Sharing out the kinetic energy in HeH₄⁵⁺ as a trigonal umbrella

Nucleus 1 (charge 2) is at (0,0,0); nuclei 2–4 (charge 1) are at height z = −1.2, 1.8 from the z axis, at azimuths 0°, 120° and 240°; nucleus 5 (charge 1) is at (0,0,1.8). They are held fixed. An electron in ℝ³, at distances r₁, …, r₅ from them, has H = −½Δ − 2/r₁ − 1/r₂ − 1/r₃ − 1/r₄ − 1/r₅ in atomic units. How well do fragments of fewer than 5 nuclei bound its ground energy E from below?

Bounds are rounded outwards (lower ones down, upper ones up). Gaps, and the percentages of them closed, come from the printed bounds.

The point group C₃v makes the sites within {2–4} equivalent. The distances are
site | to 1 | to 2 | to 3 | to 4 | to 5
1 | 0 | 2.16 | 2.16 | 2.16 | 1.8
2 | 2.16 | 0 | 3.12 | 3.12 | 3.50
5 | 1.8 | 3.50 | 3.50 | 3.50 | 0

If H is an average of Hamiltonians with charges on fewer sites, E is at least the average of their ground energies, since H's ground state is a trial state for each of these fragments. If each fragment's weight is shared among its images under C₃v, it's enough to match the total charges 2 on {1}, 3 on {2–4} and 1 on {5}. Single atoms do best with charge 6 each and the weights 1/3, 1/2 and 1/6, which gives E ≥ −18. For more sites, a search with linear programs picks weights, and charges in steps of 0.5. Pairs are certified in spheroidal coordinates, larger fragments by Birman–Schwinger.

With nearest-neighbour pairs:
−½Δ − 2.5/r₁ − 4/r₂ (sites 2.16 apart) ≥ −9.159, weight 1/2
−½Δ − 3/r₁ − 4/r₂ ≥ −9.391, weight 1/4
−½Δ − 4/r₅ ≥ −8, weight 1/4
The charges add up: (1/2)(2.5) + (1/4)(3) = 2 on {1}; (1/2)(4) + (1/4)(4) = 3 on {2–4}; (1/4)(4) = 1 on {5}. So E ≥ −(1/2)(9.159) − (1/4)(9.391) − (1/4)(8) ≥ −8.928.

With all pairs:
−½Δ − 3/r₁ − 3/r₂ (sites 2.16 apart) ≥ −5.962, weight 2/3
−½Δ − 3/r₂ − 3/r₅ (sites 3.50 apart) ≥ −5.362, weight 1/3
The charges add up: (2/3)(3) = 2 on {1}; (2/3)(3) + (1/3)(3) = 3 on {2–4}; (1/3)(3) = 1 on {5}. So E ≥ −(2/3)(5.962) − (1/3)(5.362) ≥ −5.762.

With triples:
−½Δ − 2/r₁ − 2/r₂ − 2/r₃ (sites 2.16, 2.16, 3.12 apart) ≥ −3.980, weight 1/2
−½Δ − 2/r₁ − 2/r₂ − 2/r₅ (sites 2.16, 1.8, 3.50 apart) ≥ −4.164, weight 1/2
The charges add up: (1/2)(2) + (1/2)(2) = 2 on {1}; (1/2)(4) + (1/2)(2) = 3 on {2–4}; (1/2)(2) = 1 on {5}. So E ≥ −(1/2)(3.980) − (1/2)(4.164) ≥ −4.072.

With quadruples:
−½Δ − 2/r₁ − 1.5/r₂ − 1.5/r₃ − 1/r₅ (sites 2.16, 2.16, 1.8, 3.12, 3.50, 3.50 apart) ≥ −3.976, weight 1
Its images average to H, so E ≥ −3.976.

All 5 nuclei together, with 15 Sturmian shells each, give −3.954 ≤ E ≤ −3.933 in 2.3 s. Gaps are measured from −3.933.
fragments | site sets tried | lower | gap/(−E) | previous gap closed | added time
atoms | 3 | −18 | 358% | – | –
nearest-neighbour pairs | 2 | −8.928 | 127% | 64% | 0.5 s
all pairs | 4 | −5.762 | 47% | 63% | 0.2 s
triples | 4 | −4.072 | 3.5% | 92% | 5.8 s
quadruples | 3 | −3.976 | 1.1% | 69% | 6.2 s
About 35% of the last gap is slack in the fragments' own floors, judging by uncertified energies.

By weight, the chosen pairs are 2.61 apart, against 2.81 over all 10 pairs. Searching again without one pair and its equivalents takes −5.762 to −7.168 for {1,2} and −5.923 for {2,5}. The pair bound lets each fragment choose its own state, with these uncertified moments:
state | ⟨−½Δ⟩ | ⟨1/r⟩ at 1 | ⟨1/r⟩ at 2–4 | ⟨1/r⟩ at 5
{1,2}, charges 3, 3 | 4.21 | 1.69 | 1.69 | –
{2,5}, charges 3, 3 | 4.48 | – | 1.64 | 1.64
all 5 | 2.0 | 2.00 | 0.465 | 0.558
On average they pay 4.30 of kinetic energy for 10.1 of attraction, where the real state pays 2.0 for 5.9.

The nuclei repel by at least 5.704, so the −5.762 from all pairs, unlike the atoms' bound, puts this geometry above −2, the energy of He⁺ and 4 distant bare nuclei.